Testing a 2-RDM bound against second-order perturbation theory: 10 electrons in 7 orbitals of the nitronium ion with its O1–N–O3 angle at 180°

The nitronium ion (NO₂⁺, SMILES O=[N+]=O, with its heavy atoms numbered from the left), with its O1–N–O3 angle set to 180°. It lies along y. Bond lengths in Å: O1–N, N–O3 1.09. We keep 10 electrons in 7 localized RHF/cc-pVDZ orbitals, and freeze the other 12. Filled in the mean field: 1 = sp(O1), 2 = πz(O1–N), 3 = πz(N–O3), 4 = πx(O1–N), 5 = πx(N–O3). Empty: 6 = πx*(O1–N–O3), 7 = πz*(O1–N–O3).

H = Σ h_pq E_pq + ½ Σ (pq|rs)(E_pq E_rs − δ_qr E_ps), where E_pq = a_p†a_q + b_p†b_q, and a and b annihilate up and down electrons. Our bounds are for this finite model, defined by these rounded integrals, with h_pq = h_qp, (pq|rs) = (qp|rs) = (rs|pq) and all others zero. Repulsion integrals under 5 were replaced by their mean field. All energies are in millihartree.
h11 = −5731, h22 = −5516, h33 = −4803, h44 = −5516, h55 = −4803, h66 = −4815, h77 = −4815, h23 = −97, h27 = −224, h37 = 268, h45 = −97, h46 = −224, h56 = 268
(11|11) = 906, (11|22) = 654, (11|33) = 256, (11|44) = 654, (11|55) = 256, (11|66) = 452, (11|77) = 452, (22|22) = 678, (22|33) = 342, (22|44) = 621, (22|55) = 333, (22|66) = 493, (22|77) = 525, (33|33) = 678, (33|44) = 333, (33|55) = 621, (33|66) = 493, (33|77) = 525, (44|44) = 678, (44|55) = 342, (44|66) = 525, (44|77) = 493, (55|55) = 678, (55|66) = 525, (55|77) = 493, (66|66) = 581, (66|77) = 540, (77|77) = 581
(12|12) = 82, (14|14) = 82, (16|16) = 44, (17|17) = 44, (23|23) = 25, (24|24) = 28, (26|26) = 13, (27|27) = 141, (35|35) = 28, (36|36) = 13, (37|37) = 141, (45|45) = 25, (46|46) = 141, (47|47) = 13, (56|56) = 141, (57|57) = 13, (67|67) = 21
(11|23) = −32, (11|27) = 191, (11|37) = −90, (11|45) = −32, (11|46) = 191, (11|56) = −90, (22|27) = 101, (22|37) = −107, (22|46) = 85, (22|56) = −96, (33|27) = −107, (33|37) = 101, (33|46) = −96, (33|56) = 85, (44|27) = 85, (44|37) = −96, (44|46) = 101, (44|56) = −107, (55|27) = −96, (55|37) = 85, (55|46) = −107, (55|56) = 101, (66|23) = 24, (66|27) = −38, (66|37) = −38, (66|45) = 28, (66|46) = −46, (66|56) = −46, (77|23) = 28, (77|27) = −46, (77|37) = −46, (77|45) = 24, (77|46) = −38, (77|56) = −38
(12|13) = −16, (12|17) = 58, (13|17) = −12, (14|15) = −16, (14|16) = 58, (15|16) = −12, (23|27) = −41, (23|37) = −41, (23|45) = 20, (23|46) = −33, (23|56) = −33, (24|26) = 8, (24|35) = 5, (24|36) = −6, (24|47) = 8, (24|57) = −6, (24|67) = 16, (26|35) = −6, (26|47) = 13, (27|37) = −5, (27|45) = −33, (27|46) = 115, (27|56) = −9, (35|36) = 8, (35|47) = −6, (35|57) = 8, (35|67) = 16, (36|57) = 13, (37|45) = −33, (37|46) = −9, (37|56) = 115, (45|46) = −41, (45|56) = −41, (46|56) = −5

To see why a bound on the energy E of the lowest singlet is loose, we weaken the correlation. Let F = Σ ε_p n_p, where ε is the diagonal of the Fock matrix, and replace H by F + λ(H − F). Does the bound get the energy right to second order in λ, and which conditions make it do so? The variational 2-RDM (two-electron reduced density matrix) lower bound, or bootstrap, is a semidefinite program. Its unknowns are the one- and two-body moments (expectation values), and it minimizes ⟨H⟩ under conditions that the true state meets. The moments that it finds, the minimizer, need not be those of any state. They can be taken real, and averaged over spin rotations and the changes of orbitals' signs that leave H unchanged. We start with the sum rules ⟨N⟩ = 10, ⟨E_pq N⟩ = 10⟨E_pq⟩ and ⟨S²⟩ = 0, and with ⟨O†O⟩ ≥ 0 for every O that removes two electrons (the P condition), adds two (Q) or moves one (G). At each step we try further conditions, shortlist them by their results, and from that list keep the cheapest that gains at least two thirds as much as the best, as λ → 0 when we aim at weak coupling and otherwise at λ = 1.

For orbital 1, say, α1 = a1†a1, β1 = b1†b1, α1′ = 1 − α1, n1 = E11, m1 = 2 − n1, S1 is its spin, and z1, s1 and d1 project on zero, single and double occupation. A configuration lists the number of electrons in each orbital. The upper bound comes from a trial state, here the lowest singlet eigenvector, at −32136.460. Its main configurations, with their weights rounded down, are 2222200 90.6%, 2121211 1.9%, 2212111 1.9%, 2222020 0.94%, 2202202 0.94%, 2220220 0.92%. Numbers are computed in floating point unless they are called proved. Proved bounds are rounded outwards. Unproved energies and gains can be off by 1 in their last digit, as we round them so that they add up. Working uses the printed numbers, an expectation value given without working uses the unrounded moments, and a 0 may be a small number rounded.

The ε_p = h_pp + Σ_i [2(pp|ii) − (pi|pi)], summed over filled i, are −1349, −1073, −1074, −1073, −1074, −191 and −191. The mean-field determinant has ⟨H⟩ = −32012.
Second-order perturbation theory lowers the energy by λ² times the sum over excitations of a squared matrix element divided by the rise in F. That is 4(13² − 13·115 + 115²)/1764 ≈ 26.98 for 24→67, 4(13² − 13·115 + 115²)/1766 ≈ 26.95 for 35→67, 141²/1764 ≈ 11.27 for 22→77, 141²/1764 ≈ 11.27 for 44→66, 141²/1766 ≈ 11.26 for 33→77, 141²/1766 ≈ 11.26 for 55→66, 44²/2316 ≈ 0.84 for 11→66, 44²/2316 ≈ 0.84 for 11→77 and 0.84 for the rest, which add up to 101.51.

At λ = 1, ½ and ¼, the lowest singlet's energy less the determinant's, divided by λ², is −124.460, −108.285 and −103.956. The gaps that P, Q and G leave, divided by λ², are 6.225, 1.997 and 0.986. Their limit as λ → 0 comes from another semidefinite program, for the first- and second-order changes in the moments, and is 0.502. It isn't zero, so P, Q and G get even the second-order energy wrong.

Step 1. We aim at weak coupling, and look at λ = ¼, with the lowest eigenvector there as the trial state. We show a few of the moments, rounded, in units of 10⁻⁶. We mostly pick ones that differ a lot from the trial state's, or that a test below depends on.
moment | meaning | trial state | minimizer
d6 | πx*(O1–N–O3) doubly occupied | 896 | 1002
z5 | πx(N–O3) empty | 435 | 471
S2·S6 | spin correlation of πz(O1–N) and πx*(O1–N–O3) | 92 | 136
S3·S6 | spin correlation of πz(N–O3) and πx*(O1–N–O3) | 92 | 134
S4·S7 | spin correlation of πx(O1–N) and πz*(O1–N–O3) | 92 | 136
E64² | a pair from πx(O1–N) to πx*(O1–N–O3) | −41225 | −42709
E72² | a pair from πz(O1–N) to πz*(O1–N–O3) | −41225 | −42709
Against the trial state, the minimizer changes the terms of H that move no electrons by +0.092. Among the others, it saves most on moving a pair from πz(O1–N) to πz*(O1–N–O3) (−0.052), then a pair from πx(O1–N) to πx*(O1–N–O3) (−0.052), then a pair from πz(N–O3) to πz*(O1–N–O3) (−0.051).

To leading order, a double excitation's probability is the square of its amplitude, the moment that moves two electrons from given filled to given empty spin orbitals. So the sum of those squares, divided by half the number of excited electrons, should be at most 1 to that order. It is 0.989 in the trial state and 0.998 in the minimizer.

To find the numbered tests, we scan thousands of simple inequalities at the minimizer, and pick a few that it breaks, favouring short ones with a large estimated gain.

Erdahl's T2 condition is ⟨O†O + OO†⟩ ≥ 0 for any sum O of products of a creator followed by two annihilators. The three-body terms cancel.
(1) This tests the spins and occupations of πx(O1–N), πx(N–O3) and πx*(O1–N–O3) with the T2 operators u = b5†a4a5, v = b6†a4a6 and w = b2†a2a4, writing (u,v) for ⟨u†v + vu†⟩.
(u,u) = ⟨α4α5β5′ + α4′α5′β5⟩ = ⟨½ m5 − z5 + ⅔ S4·S5⟩ = ½(1901) − 471 + ⅔(−10) ≈ 473
(v,v) = ⟨α4α6β6′ + α4′α6′β6⟩ = ⟨½ n6 − d6 + ⅔ S4·S6⟩ = ½(3849) − 1002 + ⅔(−702) = 454.5
(w,w) = ⟨α2β2′α4 + α2′β2α4′⟩ = ⟨½ m2 − z2 + ⅔ S2·S4⟩ = ½(1904) − 469 + ⅔(−139) ≈ 390
(u,v) = ⟨−a5†b6†b5a6⟩ = ⟨⅔ S5·S6⟩ = ⅔(−701) ≈ −467
(u,w) = ⟨a2†b5†b2a5⟩ = ⟨−⅔ S2·S5⟩ = −⅔(−9) = 6
(v,w) = ⟨a2†b6†b2a6⟩ = ⟨−⅔ S2·S6⟩ = −⅔(136) ≈ −91
For O = 5u + 5v + w, (O,O) = 25(473) + 25(454.5) + 390 + 50(−467) + 10(6) + 10(−91) = −622.5, which is impossible. The trial state gives 490. Mixing in 622.5/1112.5 ≈ 56% of the trial state would repair it, so alone it can close at most that much of the gap.

T1 is like T2, but for products of three annihilators. T2′ extends T2 by letting each of its two squares add its own single annihilators, on any of the same orbitals, to O. Braces limit O to some orbitals. Three sets in braces give the orbitals for each of O's three factors. Doublet or quartet limits O to that spin. We can ask that a few orbitals have a positive reduced density matrix, with only the electron numbers and spins that the other orbitals can complete. Its higher moments are new unknowns, shared with any other condition on those orbitals.
A condition's cost is its number of Lagrange multipliers: one for an equation or inequality, and r(r + 1)/2 for each spin block with r rows, which makes 3724 for P, Q and G.
Several candidates are chosen in advance, with each factor on all the filled or all the empty orbitals. They include two blocks of T2′ that we already expect, together, to get the second order right. To search for good orbitals for another condition, we estimate the gains of many choices at the λ that we look at, solve with up to three of the most promising, and list the best at that λ. Other candidates may just take the orbitals of a numbered test. In all we solve with 19 conditions, and list 12.
condition | cost | gap/λ² at 1 | at ½ | at ¼ | as λ → 0
(1) alone | 1 | 6.223 | 1.988 | 0.972 | 0.497
T2 on {1,2,3,4,5}†{6,7}{6,7} | 225 | 6.225 | 1.997 | 0.986 | 0.502
quartet T2 on {2,3,4,7} | 300 | 6.078 | 1.934 | 0.933 | 0.472
density matrix of {3,5,6,7} | 507 | 5.025 | 1.156 | 0.384 | 0.084
T2′ on {1,2,3,4,5}†{6,7}{6,7} | 610 | 6.225 | 1.990 | 0.936 | 0.000
quartet T1 | 630 | 6.225 | 1.997 | 0.986 | 0.502
T1 on {2,3,4,6,7} | 875 | 6.224 | 1.997 | 0.986 | 0.502
T2′ on {3,5}†{6,7}{2,3,4,5} | 1126 | 5.903 | 1.691 | 0.684 | 0.216
T1 on {1,2,3,4,5}{1,2,3,4,5}{6,7} | 1485 | 6.225 | 1.997 | 0.986 | 0.502
T2′ on {6,7}†{1,2,3,4,5}{1,2,3,4,5} | 2290 | 6.225 | 1.997 | 0.984 | 0.000
T2′ on {1,2,3,4,5}†{6,7}{6,7} plus T2′ on {6,7}†{1,2,3,4,5}{1,2,3,4,5} | 2900 | 6.225 | 1.990 | 0.936 | 0.000
T2 on {1,2,3,4,5}†{1,2,3,4,5}{6,7} | 6325 | 5.312 | 1.206 | 0.284 | 0.001
The cheapest that gets the second order right, to these digits, is T2′ on {1,2,3,4,5}†{6,7}{6,7}. We keep the density matrix of {3,5,6,7}.

Step 2. We aim at weak coupling, and look at λ = ¼, with the lowest eigenvector there as the trial state.
moment | meaning | trial state | minimizer
z2 | πz(O1–N) empty | 434 | 447
z4 | πx(O1–N) empty | 434 | 447
m2m3 | holes in πz(O1–N) times holes in πz(N–O3) | 5 | 37
m4m5 | holes in πx(O1–N) times holes in πx(N–O3) | 5 | 37
E72² | a pair from πz(O1–N) to πz*(O1–N–O3) | −41225 | −41790

The ratio of squared amplitudes to excited pairs is now 0.992.

(2) This tests the amplitude for moving two electrons from πz(O1–N) and πx*(O1–N–O3) to πx(O1–N) and πz*(O1–N–O3) with the T2 operators u = b2†a2a7, v = b2†a4a6 and w = b4†a2a6.
(u,u) = ⟨α2β2′α7 + α2′β2α7′⟩ = ⟨½ m2 − z2 + ⅔ S2·S7⟩ = 4
(v,v) = ⟨β2′α4α6 + β2α4′α6′⟩ = ⟨½ m4 − ¼ m2m4 + ¼ m2n6 − ¼ m4n6 + ⅓ S2·S4 + ⅓ S2·S6 + ⅓ S4·S6⟩ = 14
(w,w) = ⟨α2β4′α6 + α2′β4α6′⟩ = ⟨½ m2 − ¼ m2m4 − ¼ m2n6 + ¼ m4n6 + ⅓ S2·S4 + ⅓ S2·S6 + ⅓ S4·S6⟩ = 867
(u,v) = ⟨a2†a7†a6a4⟩ = ⟨⅙ E24E76 − ⅙ E74E26⟩ = −1
(u,w) = ⟨−a7†b4†b2a6⟩ = ⟨−⅓ E42E76 − ⅙ E72E46⟩ = 94
(v,w) = ⟨−a4†b4†b2a2⟩ = ⟨−½ E42²⟩ = −91
For O = 7u − 4v − w, (O,O) = 49(4) + 16(14) + 867 − 56(−1) − 14(94) + 8(−91) = −701, which is impossible. The trial state gives 206. So alone it can close at most 701/907 ≈ 77% of the gap.

(3) W = 5 S4·S6 − 3 S4·S7 vanishes unless πx(O1–N) has an unpaired electron. If only orbital 6 has one too, W ≥ −15/4, and if only 7 has, W ≥ −¾. If both have, W is ½ in the quartet and −4 or 3 in the doublets. So W ≥ −4 s4.
⟨4 s4 + 5 S4·S6 − 3 S4·S7⟩ = 4(983) + 5(−731) − 3(103) = −32, which is impossible. The trial state gives 59.

We solve with 15 conditions, and list 10.
condition | cost | gap/λ² at 1 | at ½ | at ¼ | as λ → 0
(2) alone | 1 | 5.025 | 1.124 | 0.314 | 0.074
(3) for every choice of orbitals | 210 | 5.024 | 1.139 | 0.377 | 0.084
T1 on {1,2,3,4,5}{6,7}{6,7} | 225 | 5.025 | 1.156 | 0.384 | 0.084
T2′ on {1,2,3,4,5}†{6,7}{6,7} | 610 | 5.025 | 1.156 | 0.371 | 0.000
T1 on {1,2,3,6,7} | 875 | 5.025 | 1.156 | 0.384 | 0.084
T2′ on {2,4,5}†{6,7}{2,4,5} | 1252 | 4.818 | 0.915 | 0.237 | 0.009
doublet T1 on {2,4,6}{3,5,6,7}{2,3,4,5,7} | 1830 | 4.910 | 1.146 | 0.347 | 0.073
quartet T2 on {2,4,6,7}†{2,4,5,6,7}{3,4,5,6,7} | 1830 | 4.224 | 0.811 | 0.203 | 0.040
T2′ on {6,7}†{1,2,3,4,5}{1,2,3,4,5} | 2290 | 5.025 | 1.156 | 0.384 | 0.000
T2′ on {1,2,3,4,5}†{6,7}{6,7} plus T2′ on {6,7}†{1,2,3,4,5}{1,2,3,4,5} | 2900 | 5.025 | 1.156 | 0.371 | 0.000
The cheapest that gets the second order right, to these digits, is T2′ on {1,2,3,4,5}†{6,7}{6,7}. We keep T2′ on {1,2,3,4,5}†{6,7}{6,7}.

Step 3. We aim at full strength, and look at λ = 1. The unit is now 10⁻⁴.
moment | meaning | trial state | minimizer
d6 | πx*(O1–N–O3) doubly occupied | 244 | 305
n6 | electrons in πx*(O1–N–O3) | 959 | 1060
n7 | electrons in πz*(O1–N–O3) | 959 | 1060
E64² | a pair from πx(O1–N) to πx*(O1–N–O3) | −1860 | −2126
E72² | a pair from πz(O1–N) to πz*(O1–N–O3) | −1860 | −2126
Against the trial state, the minimizer changes the terms of H that move no electrons by +12.21. Among the others, it saves most on moving a pair from πz(O1–N) to πz*(O1–N–O3) (−3.76), then a pair from πx(O1–N) to πx*(O1–N–O3) (−3.76), then a pair from πz(N–O3) to πz*(O1–N–O3) (−2.56).

We solve with 6 conditions, and list 5.
condition | cost | gap/λ² at 1 | at ½ | at ¼ | as λ → 0
T1 on {1,2,3,4,5}{6,7}{6,7} | 225 | 5.025 | 1.156 | 0.371 | 0.000
density matrix of {2,4,6,7} | 507 | 4.470 | 0.779 | 0.197 | 0.000
T2 on {6,7}†{1,2,3,4,5}{6,7} | 1030 | 5.025 | 1.156 | 0.371 | 0.000
T1 on {1,2,3,4,5}{1,2,3,4,5}{6,7} | 1485 | 5.025 | 1.156 | 0.371 | 0.000
T1 on {2,3,4,5,6,7} | 2695 | 4.801 | 1.134 | 0.342 | 0.000
We keep the density matrix of {2,4,6,7}.

In one more step we find no promising test that differs much from the earlier ones. We solve with 6 conditions, but the one that we would keep narrows the gap at λ = 1 by only 3%. We stop without it.

At λ = 1 the gap is now 4.470, and the error in the second-order energy has gone from 0.502 to 0.000. Leaving out each addition in turn would lose 0.663, 0.000 and 0.555 at λ = 1. For comparison, P, Q and G would leave 5.565 with all of T1 at a cost of 6958, or 0.473 with all of T2′ at a cost of 74781.

For the conditions that we kept, the Lagrange multipliers write H as a constant plus terms with nonnegative expectation values (a sum-of-squares certificate, too long to print). Rounding them and the trial state, checking in exact arithmetic and rounding the result outwards proves −32140.930 ≤ E ≤ −32136.460.
Evaluating the certificate in the trial state shows where the remaining gap is, rounded so as to add up: 0.135 in P, 1.283 in Q, 2.779 in G, 0.136 in the density matrix of {3,5,6,7} and 0.137 in the density matrix of {2,4,6,7}. The other condition has under 0.001.